Power iteration with two-sided bounds for the quantum dimer model on a graph of twelve sites and 15 bonds

The bonds ⟨ij⟩ are 1–2, 1–3, 2–4, 3–4, 3–5, 4–6, 5–6, 5–7, 6–8, 6–9, 7–9, 8–10, 8–11, 9–10, 11–12. The states are the coverings of all sites by disjoint bonds. Each way of re-pairing two dimers has amplitude −t, and adds v to the energy of the covering that allows it. Enclose the lowest eigenvalue E₀ for
  (a) t = 2; v = −3
  (b) t = 2; v = −1
  (c) t = 3; v = −2

Bounds are rounded outwards (lower ones down, upper ones up). Percentages come from the rounded numbers as printed.

(a) No off-diagonal element is positive, so by Perron–Frobenius some ground state is nonnegative and has every symmetry. The amplitudes are ψ₁ on [1–2 3–4 5–6 7–9 8–10 11–12], ψ₂ on [1–2 3–4 5–7 6–8 9–10 11–12], ψ₃ on [1–2 3–4 5–7 6–9 8–10 11–12], ψ₄ on [1–2 3–5 4–6 7–9 8–10 11–12], ψ₅ on [1–3 2–4 5–6 7–9 8–10 11–12], ψ₆ on [1–3 2–4 5–7 6–8 9–10 11–12], ψ₇ on [1–3 2–4 5–7 6–9 8–10 11–12]. On the amplitudes, H acts as
  (Hψ)₁ = −9ψ₁ − 2ψ₃ − 2ψ₄ − 2ψ₅
  (Hψ)₂ = −6ψ₂ − 2ψ₃ − 2ψ₆
  (Hψ)₃ = −2ψ₁ − 2ψ₂ − 9ψ₃ − 2ψ₇
  (Hψ)₄ = −2ψ₁ − 3ψ₄
  (Hψ)₅ = −2ψ₁ − 6ψ₅ − 2ψ₇
  (Hψ)₆ = −2ψ₂ − 6ψ₆ − 2ψ₇
  (Hψ)₇ = −2ψ₃ − 2ψ₅ − 2ψ₆ − 9ψ₇

For any positive ψ, E₀ lies between the least and the greatest ratio Hψ/ψ (Collatz–Wielandt), taken entry by entry. A well-chosen constant minus H amplifies the ground state. Apply −3 − H repeatedly, removing common factors. Each row gives valid bounds, rounded outwards, with the first entry that sets each, and the best are kept:
ψ | Hψ | least ratio | greatest ratio
(1, 1, 1, 1, 1, 1, 1) | (−15, −10, −15, −5, −10, −10, −15) | −15.0000 (ψ₁) | −5.0000 (ψ₄)
(12, 7, 12, 2, 7, 7, 12) | (−150, −80, −170, −30, −90, −80, −160) | −15.0000 (ψ₄) | −11.4285 (ψ₂)
(114, 59, 134, 24, 69, 59, 124) | (−1480, −740, −1800, −300, −890, −720, −1640) | −13.4329 (ψ₃) | −12.2033 (ψ₆)
The last ψ has ⟨H⟩ = (−168720 − 43660 − 241200 − 7200 − 61410 − 42480 − 203360)/(12996 + 3481 + 17956 + 576 + 4761 + 3481 + 15376) ≤ −13.1002.

Hence −13.4329 ≤ E₀ ≤ −13.1002, a gap of 8.1% of the trial energy's depth below the best unsymmetrized configuration (at −9). Numerically (uncertified) E₀ ≈ −13.1185, so the lower bound has 94% of the slack.

(b) Now
  (Hψ)₁ = −3ψ₁ − 2ψ₃ − 2ψ₄ − 2ψ₅
  (Hψ)₂ = −2ψ₂ − 2ψ₃ − 2ψ₆
  (Hψ)₃ = −2ψ₁ − 2ψ₂ − 3ψ₃ − 2ψ₇
  (Hψ)₄ = −2ψ₁ − ψ₄
  (Hψ)₅ = −2ψ₁ − 2ψ₅ − 2ψ₇
  (Hψ)₆ = −2ψ₂ − 2ψ₆ − 2ψ₇
  (Hψ)₇ = −2ψ₃ − 2ψ₅ − 2ψ₆ − 3ψ₇

Apply −H repeatedly:
ψ | Hψ | least ratio | greatest ratio
(1, 1, 1, 1, 1, 1, 1) | (−9, −6, −9, −3, −6, −6, −9) | −9.0000 (ψ₁) | −3.0000 (ψ₄)
(3, 2, 3, 1, 2, 2, 3) | (−21, −14, −25, −7, −16, −14, −23) | −8.3334 (ψ₃) | −7.0000 (ψ₁)
(21, 14, 25, 7, 16, 14, 23) | (−159, −106, −191, −49, −120, −102, −179) | −7.7827 (ψ₇) | −7.0000 (ψ₄)
(159, 106, 191, 49, 120, 102, 179) | (−1197, −798, −1461, −367, −916, −774, −1363) | −7.6493 (ψ₃) | −7.4897 (ψ₄)
The last ψ has ⟨H⟩ = (−190323 − 84588 − 279051 − 17983 − 109920 − 78948 − 243977)/(25281 + 11236 + 36481 + 2401 + 14400 + 10404 + 32041) ≤ −7.5980.

Hence −7.6493 ≤ E₀ ≤ −7.5980, a gap of 1.1% of the trial energy's depth below the best unsymmetrized configuration (at −3). Numerically E₀ ≈ −7.5984, so the lower bound has over 99% of the slack.

(c) Now
  (Hψ)₁ = −6ψ₁ − 3ψ₃ − 3ψ₄ − 3ψ₅
  (Hψ)₂ = −4ψ₂ − 3ψ₃ − 3ψ₆
  (Hψ)₃ = −3ψ₁ − 3ψ₂ − 6ψ₃ − 3ψ₇
  (Hψ)₄ = −3ψ₁ − 2ψ₄
  (Hψ)₅ = −3ψ₁ − 4ψ₅ − 3ψ₇
  (Hψ)₆ = −3ψ₂ − 4ψ₆ − 3ψ₇
  (Hψ)₇ = −3ψ₃ − 3ψ₅ − 3ψ₆ − 6ψ₇

Apply −1 − H repeatedly:
ψ | Hψ | least ratio | greatest ratio
(1, 1, 1, 1, 1, 1, 1) | (−15, −10, −15, −5, −10, −10, −15) | −15.0000 (ψ₁) | −5.0000 (ψ₄)
(14, 9, 14, 4, 9, 9, 14) | (−165, −105, −195, −50, −120, −105, −180) | −13.9286 (ψ₃) | −11.6666 (ψ₂)
(151, 96, 181, 46, 111, 96, 166) | (−1920, −1215, −2325, −545, −1395, −1170, −2160) | −13.0121 (ψ₇) | −11.8478 (ψ₄)
The last ψ has ⟨H⟩ = (−289920 − 116640 − 420825 − 25070 − 154845 − 112320 − 358560)/(22801 + 9216 + 32761 + 2116 + 12321 + 9216 + 27556) ≤ −12.7443.

Hence −13.0121 ≤ E₀ ≤ −12.7443, a gap of 4.0% of the trial energy's depth below the best unsymmetrized configuration (at −6). Numerically E₀ ≈ −12.7511, so the lower bound has 97% of the slack.